Certifying the spin gap of an open chain of 12 sites in the Hubbard model

The 12 sites have one orbital each, and the 11 bonds are 1–2–…–12. The Hamiltonian is H = −t Σ hᵢⱼ + U Σ nᵢ↑nᵢ↓, where hᵢⱼ = Σσ (c†ᵢσ cⱼσ + h.c.) hops along a bond. Here t = 1 and U = 4, so energies are in units of t.

For 10 electrons in this finite lattice model, E(S) is the lowest energy with total spin S. Which spin lies lowest, and by how much?

Bounds are rounded outwards (lower ones down, upper ones up). Gaps and ratios come from the rounded numbers.

The one-electron levels are ±1.9419, ±1.7709, ±1.4970, ±1.1361, ±0.7092 and ±0.2411, so 10 free electrons close a shell below a gap of 0.4681. Site by site, the frontier orbitals are (0.37, 0.26, −0.18, −0.39, −0.09, 0.32, 0.32, −0.09, −0.39, −0.18, 0.26, 0.37) at −0.7092 and (0.39, 0.09, −0.37, −0.18, 0.32, 0.26, −0.26, −0.32, 0.18, 0.37, −0.09, −0.39) at −0.2411. The table has the first four of the six possible spins.

S | multiplets | free electrons | E(S) ≤ (Lanczos vector)
0 | 169,884 | −14.11 | −8.606
1 | 283,140 | −13.64 | −8.377
2 | 141,570 | −12.26 | −7.678
3 | 30,030 | −10.06 | −6.596

The trial states suggest Δ = E(1) − E(0) ≈ 0.229, but a positive lower bound on Δ needs a lower bound on E(1) above −8.606. We minimize ⟨H⟩ over moments for which ⟨A†B⟩ is a positive semidefinite matrix, and verify the dual solution in interval arithmetic. The sector enters as ⟨A†Z⟩ = 0 for Z = Σnᵢ − 10 and the total Sᶻ − S and S⁺, which annihilate a multiplet's top state. Moments are averaged over the symmetry (1↔12, 2↔11, 3↔10, 4↔9, 5↔8, 6↔7). Rung 0 draws A and B from 1, cᵢσ, nᵢ, nᵢ↑nᵢ↓, cᵢ↑cᵢ↓ and the spins Sᵢ, and each later rung adds a family, all together with adjoints, spin-rotated images and i ↔ j.

rung | added | moments | seconds | E(0) ≥ | E(1) ≥ | Δ ≥ | Δ ≤
0 | – | 258 and 468 | 0.3 | −14.111 | −13.643 | −5.037 | 5.734
1 | nᵢ↓cᵢ↑ on the 12 sites | 360 and 672 | 0.5 | −9.944 | −9.713 | −1.107 | 1.567
2 | Sᶻᵢcⱼ↑ + S⁻ᵢcⱼ↓ on the 11 bonds | 690 and 1347 | 1.9 | −9.169 | −8.948 | −0.342 | 0.792
3 | Sᶻᵢcₖ↑ + S⁻ᵢcₖ↓ on the 10 pairs i, k two bonds apart | 1152 and 2340 | 9.2 | −9.046 | −8.839 | −0.233 | 0.669
4 | c†ᵢσ cⱼσ′ and cᵢσ cⱼσ′ on the 11 bonds | 1503 and 3268 | 17 | −9.031 | −8.817 | −0.211 | 0.654

No rung proves Δ > 0: the last leaves 0.440 between the bounds on E(1), which is 1.9 times the expected gap. The differences of each rung's two lower bounds, 0.231, 0.221, 0.207 and 0.214 from rung 1 on, are only estimates. At rung 2, a rotation-invariant mixture with only ⟨S²⟩ ≥ 2 has 690 moments and gives E(1) ≥ −9.169, a loss of 0.221. Keeping Sᶻ = 1 but dropping the condition on S⁺ gives −8.948, with no loss at these digits.

Some uncertified moments at rung 4, beside the symmetry-averaged trial states', are:

moment | S = 0, optimum | S = 0, trial | S = 1, optimum | S = 1, trial
⟨Sᶻ₁⟩ | 0.000 | 0.000 | 0.189 | 0.225
⟨Sᶻ₂⟩ | 0.000 | 0.000 | 0.004 | −0.037
⟨Sᶻ₃⟩ | 0.000 | 0.000 | 0.086 | 0.106
⟨Sᶻ₄⟩ | 0.000 | 0.000 | 0.081 | 0.086
⟨Sᶻ₅⟩ | 0.000 | 0.000 | 0.061 | 0.031
⟨Sᶻ₆⟩ | 0.000 | 0.000 | 0.079 | 0.090
⟨h₁₂⟩ | 1.186 | 1.250 | 1.108 | 1.129
⟨h₂₃⟩ | 1.028 | 0.943 | 1.044 | 1.012
⟨h₃₄⟩ | 1.059 | 1.079 | 1.028 | 1.025
⟨h₄₅⟩ | 1.061 | 1.103 | 1.008 | 0.994
⟨h₅₆⟩ | 1.023 | 0.950 | 1.049 | 1.111
⟨h₆₇⟩ | 1.071 | 1.128 | 0.988 | 0.872
electrons per orbital at −1.1361 | 1.713 | 1.754 | 1.656 | 1.753
electrons per orbital at −0.7092 | 1.496 | 1.662 | 1.158 | 0.969
electrons per orbital at −0.2411 | 0.556 | 0.224 | 0.860 | 0.925
electrons per orbital at 0.2411 | 0.196 | 0.172 | 0.309 | 0.192

For other values of U the first rungs give these lower bounds on Δ.

U | E(0) ≤ | E(1) ≤ | difference | rung 1 | rung 2 | rung 3
−8 | −43.596 | −38.448 | 5.148 | 3.065 | 3.638 | 3.881
−2 | −19.271 | −18.378 | 0.893 | 0.278 | 0.423 | 0.508
1 | −12.205 | −11.829 | 0.376 | 0.161 | 0.279 | 0.308
2 | −10.691 | −10.378 | 0.313 | −0.302 | 0.043 | 0.111
8 | −6.588 | −6.448 | 0.140 | −1.943 | −0.705 | −0.549
16 | −5.232 | −5.157 | 0.075 | −2.468 | −0.929 | −0.715